The bottom of a frustrated band on an infinite decorated chain of four sites per cell

The operator cᵢ† puts a particle on site i. H is the sum of h over all shifts of the site numbers by multiples of 4. Enclose the lowest one-particle energy E₀ for
  (a) h = (c₁†c₃ + 2c₁†c₅ + c₂†c₄ + 2c₂†c₅ + c₂†c₇ − c₃†c₄ + 2c₄†c₇ − c₄†c₈ + h.c.) − c₃†c₃
  (b) h = (c₁†c₃ − c₁†c₅ + 2c₂†c₄ − c₂†c₅ − c₂†c₇ − c₃†c₄ + c₄†c₇ + c₄†c₈ + h.c.) + c₂†c₂ + c₃†c₃ + c₄†c₄
  (c) h = (−c₁†c₃ − 2c₁†c₅ + c₂†c₄ + c₂†c₅ − c₂†c₇ − c₃†c₄ + c₄†c₇ + c₄†c₈ + h.c.) + 2c₁†c₁ + 2c₂†c₂ + c₃†c₃ + 2c₄†c₄
  (d) h = (−c₁†c₃ − c₁†c₅ − c₂†c₄ + 2c₂†c₅ − c₂†c₇ − c₃†c₄ − c₄†c₇ − c₄†c₈ + h.c.) − c₁†c₁ − c₂†c₂ + c₃†c₃

Bounds are rounded outwards (lower ones down, upper ones up). Percentages come from the rounded numbers as printed.

(a) For amplitudes that gain a phase z = exp(ik) per cell, H becomes
  [2z + 2z⁻¹, 2z⁻¹, 1, 0]
  [2z, 0, z, 1]
  [1, z⁻¹, −1, −1 + 2z⁻¹]
  [0, 1, −1 + 2z, −z − z⁻¹]
Making every hopping negative can only lower E₀, as replacing ψ by |ψ| shows. The least ratio Hψ/ψ of any positive ψ is then a lower bound (Barta). With all hoppings negative and z = 1, (5, 3, 4, 4) goes to (−30, −18, −24, −23), so E₀ ≥ −6.

With the true signs, and x = cos k in [−1, 1], the leading minors of H + 5.1 are
  4x + 5.1 ≥ 1.1, least at x = −1
  20.4x + 22.01 ≥ 1.61, least at x = −1
  79.64x + 84.041 ≥ 4.401, least at x = −1
  −85.68x² + 217.522x + 311.0491 ≥ 7.8471, least at x = −1
The last is never negative and the others are positive, so by Sylvester's criterion E₀ ≥ −5.1. But det(H + 5) = −80x² + 202x + 278 is −4 at x = −1, so a level lies below −5.

Hence −5.1 ≤ E₀ ≤ −5, a gap of 2.1% of the upper bound's depth below the spectrum's mean (at −1/4). Numerically (uncertified) E₀ ≈ −5.0354, so the lower bound has 65% of the slack.

(b) Now H(z) is
  [−z − z⁻¹, −z⁻¹, 1, 0]
  [−z, 1, −z, 2]
  [1, −z⁻¹, 1, −1 + z⁻¹]
  [0, 2, −1 + z, 1 + z + z⁻¹]
With all hoppings negative and z = 1, (2, 2, 2, 3) goes to (−8, −8, −8, −11), so E₀ ≥ −4.

With the true signs, the leading minors of H + 3.4 are
  −2x + 3.4 ≥ 1.4, least at x = 1
  −8.8x + 13.96 ≥ 5.16, least at x = 1
  −36.72x + 55.624 ≥ 18.904, least at x = 1
  −99.04x² + 48x + 151.3856 ≥ 4.3456, least at x = −1
So E₀ ≥ −3.4. But det(H + 3.3) = −95.16x² + 47x + 131.4631 is −10.6969 at x = −1, so a level lies below −3.3.

Hence −3.4 ≤ E₀ ≤ −3.3, a gap of 2.5% of the upper bound's depth below the spectrum's mean (at 3/4). Numerically E₀ ≈ −3.3723, so the upper bound has 72% of the slack.

(c) Now H(z) is
  [2 − 2z − 2z⁻¹, z⁻¹, −1, 0]
  [z, 2, −z, 1]
  [−1, −z⁻¹, 1, −1 + z⁻¹]
  [0, 1, −1 + z, 2 + z + z⁻¹]
With all hoppings negative and z = 1, (9, 4, 6, 5) goes to (−28, −12, −17, −16), so E₀ ≥ −16/5 = −3.2.

With the true signs, the leading minors of H + 2.5 are
  −4x + 4.5 ≥ 0.5, least at x = 1
  −18x + 19.25 ≥ 1.25, least at x = 1
  −59x + 60.375 ≥ 1.375, least at x = 1
  −162x² − 41.25x + 211.4375 ≥ 8.1875, least at x = 1
So E₀ ≥ −2.5. But det(H + 2.4) = −154.88x² − 34.128x + 187.2656 is −1.7424 at x = 1, so a level lies below −2.4.

Hence −2.5 ≤ E₀ ≤ −2.4, a gap of 2.4% of the upper bound's depth below the spectrum's mean (at 7/4). Numerically E₀ ≈ −2.4186, so the lower bound has 81% of the slack.

(d) Now H(z) is
  [−1 − z − z⁻¹, 2z⁻¹, −1, 0]
  [2z, −1, −z, −1]
  [−1, −z⁻¹, 1, −1 − z⁻¹]
  [0, −1, −1 − z, −z − z⁻¹]
With all hoppings negative and z = 1, (9, 7, 5, 6) goes to (−46, −36, −23, −29), so E₀ ≥ −36/7 ≥ −5.15.

With the true signs, the leading minors of H + 4.4 are
  −2x + 3.4 ≥ 1.4, least at x = 1
  −6.8x + 7.56 ≥ 0.76, least at x = 1
  −34.72x + 38.024 ≥ 3.304, least at x = 1
  87.04x² − 218.336x + 132.0256 ≥ 0.7296, least at x = 1
So E₀ ≥ −4.4. But det(H + 4.3) = 83.16x² − 198.228x + 112.9731 is −2.0949 at x = 1, so a level lies below −4.3.

Hence −4.4 ≤ E₀ ≤ −4.3, a gap of 2.5% of the upper bound's depth below the spectrum's mean (at −1/4). Numerically E₀ ≈ −4.3769, so the upper bound has 77% of the slack.